Temple's bound with a proved gap for a 15-site piece of the square lattice in the Hubbard model

The sites, with one orbital each, lie on a square grid:

 1   2
 3   4   5   6
     7       8   9
    10  11  12  13
        14  15

The 18 nearest-neighbour bonds are 1–2, 3–4–5–6, 8–9, 10–11–12–13, 14–15, 1–3, 2–4, 4–7, 6–8, 7–10, 8–12, 9–13, 11–14 and 12–15. The Hamiltonian is H = −t Σ hᵢⱼ + U Σ nᵢ↑nᵢ↓, where hᵢⱼ = Σσ (c†ᵢσ cⱼσ + h.c.) hops along a bond. Here t = 1 and U = 4, so energies are in units of t.

With five electrons and total spin 1/2, this finite lattice model has 27,300 multiplets, with energies E₀ ≤ E₁ ≤ …. We bound E₀ from both sides, using only products of the Hamiltonian with vectors.

Bounds are rounded outwards: lower ones (including Temple's ρ) down, and upper ones (the mean energies) up. Differences and percentages come from the printed numbers.

Temple's inequality says that a state with mean energy m and variance σ² gives E₀ ≥ m − σ²/(ρ − m), provided that m < ρ ≤ E₁. It follows from ⟨(H − E₀)(H − ρ)⟩ ≥ 0. A Ritz value for E₁ is an upper bound, so it can't serve as ρ. But the repulsion is positive, so no level Eⱼ falls as U grows, and at U = 0 all are known. The one-electron levels are ±2.6067, ±2.3257, ±1.7321, ±1.2613, ±1, ±0.4530 and 0 (three times). Listing their occupations from the lowest up, the free doublets begin:

level | occupations | energy
E₀ | 221 | −11.5969
E₁ | 2201 | −11.1261
E₂ | 212 | −11.0033
E₃ | 22001 | −10.8648
E₄ | 122 | −10.7223
E₅–E₆ | 2111 | −10.5325
E₇ | 220001 | −10.3178
E₈–E₉ | 21101 | −10.2712
E₁₀–E₁₁ | 1211 | −10.2515
E₁₂ | 2102 | −10.0617

The free E₁ gives ρ = −11.127, but at U = 4 the best trial state has m = −10.5042988, which is above it. So start from E₁₂ ≥ −10.062 and raise U in steps, with the start and the steps planned from the numerical low spectrum up to the final U. Eⱼ ≥ x means that at most j levels lie below x, so finding i of them in a window under x leaves at most j − i below the window, there and at all larger U. Residuals verify each value to 10⁻⁴ (1.6 s in all, without the planning).

U | known | eigenvalues found below that | conclusion
0.4 | E₁₂ ≥ −10.062 | −10.0660, −10.0910, −10.0969, −10.1282, −10.13694 | E₇ ≥ −10.138
1 | E₇ ≥ −10.138 | −10.1462 | E₆ ≥ −10.147
1.3 | E₆ ≥ −10.147 | −10.1554 | E₅ ≥ −10.156
1.7 | E₅ ≥ −10.156 | −10.1634 | E₄ ≥ −10.164
2.2 | E₄ ≥ −10.164 | −10.1748 | E₃ ≥ −10.175
2.6 | E₃ ≥ −10.175 | −10.1945 | E₂ ≥ −10.195
3.1 | E₂ ≥ −10.195 | −10.2033 | E₁ ≥ −10.204

So ρ = −10.204 is valid at U = 4, whereas such a chain from E₇ or E₈ is estimated to end near −10.41. The trial states are Lanczos vectors grown from the free ground doublet, which has Σ⟨nᵢ↑nᵢ↓⟩ = 0.01299 + 2×0.02452 + 0.12345 + 2×0.01306 + 2×0.00735 + 2×0.04525 + 2×0.01488 + 0.08898 + 2×0.01489 = 0.46532, and so m ≈ −11.5969 + 4×0.46532. The tridiagonal matrix begins with −9.74, −1.55, 1.22, 2.43, 0.28 on its diagonal and 2.38, 3.41, 6.64, 4.63 beside it. Lehmann's bound is Temple's for the vector of the same Krylov space that makes it highest. Widths are shares of the 0.769 that m gains in all.

Lanczos steps | m ≥ E₀ | σ² | ρ − m | Temple | width | Lehmann | width
0 | −9.735 | 5.65 | −0.469 | no bound | – | no bound | –
1 | −10.375 | 0.785 | 0.171 | −15.0 | 601% | −14.6 | 549%
2 | −10.4497 | 0.3096 | 0.2457 | −11.71 | 164% | −11.35 | 117%
3 | −10.484 | 0.0850 | 0.280 | −10.79 | 40% | −10.71 | 29%
4 | −10.495 | 0.0433 | 0.291 | −10.65 | 20% | −10.581 | 11%
6 | −10.50188 | 0.00719 | 0.29788 | −10.527 | 3.3% | −10.516 | 1.8%
8 | −10.5033 | 0.00280 | 0.2993 | −10.5127 | 1.2% | −10.5071 | 0.49%
10 | −10.50396 | 0.00128 | 0.29996 | −10.5083 | 0.56% | −10.5053 | 0.17%
12 | −10.50420 | 0.000417 | 0.30020 | −10.5056 | 0.18% | −10.50469 | 0.064%
15 | −10.504288 | 0.000046 | 0.300288 | −10.50445 | 0.021% | −10.504356 | 0.0088%
20 | −10.5042988 | 0.0000019 | 0.3002988 | −10.504306 | 0.00094% | −10.504302 | 0.00042%

Taking E₀ ≈ −10.5042988, after three steps the upper bound is off by 0.020 and Temple's by 0.29. The inequality allows the admixed states to sit at ρ, 0.300 above E₀, while their typical excitation energy σ²/(m − E₀) is 0.0850/0.020 ≈ 4.3. The numerical E₁ ≈ −10.065 in place of ρ would narrow Temple's last bracket by a factor of 1.46. Temple's last bound is −10.504306, and Lehmann's best gives −10.504302 ≤ E₀ ≤ −10.5042988. This doublet is nondegenerate, with the next at least 0.3002988 higher.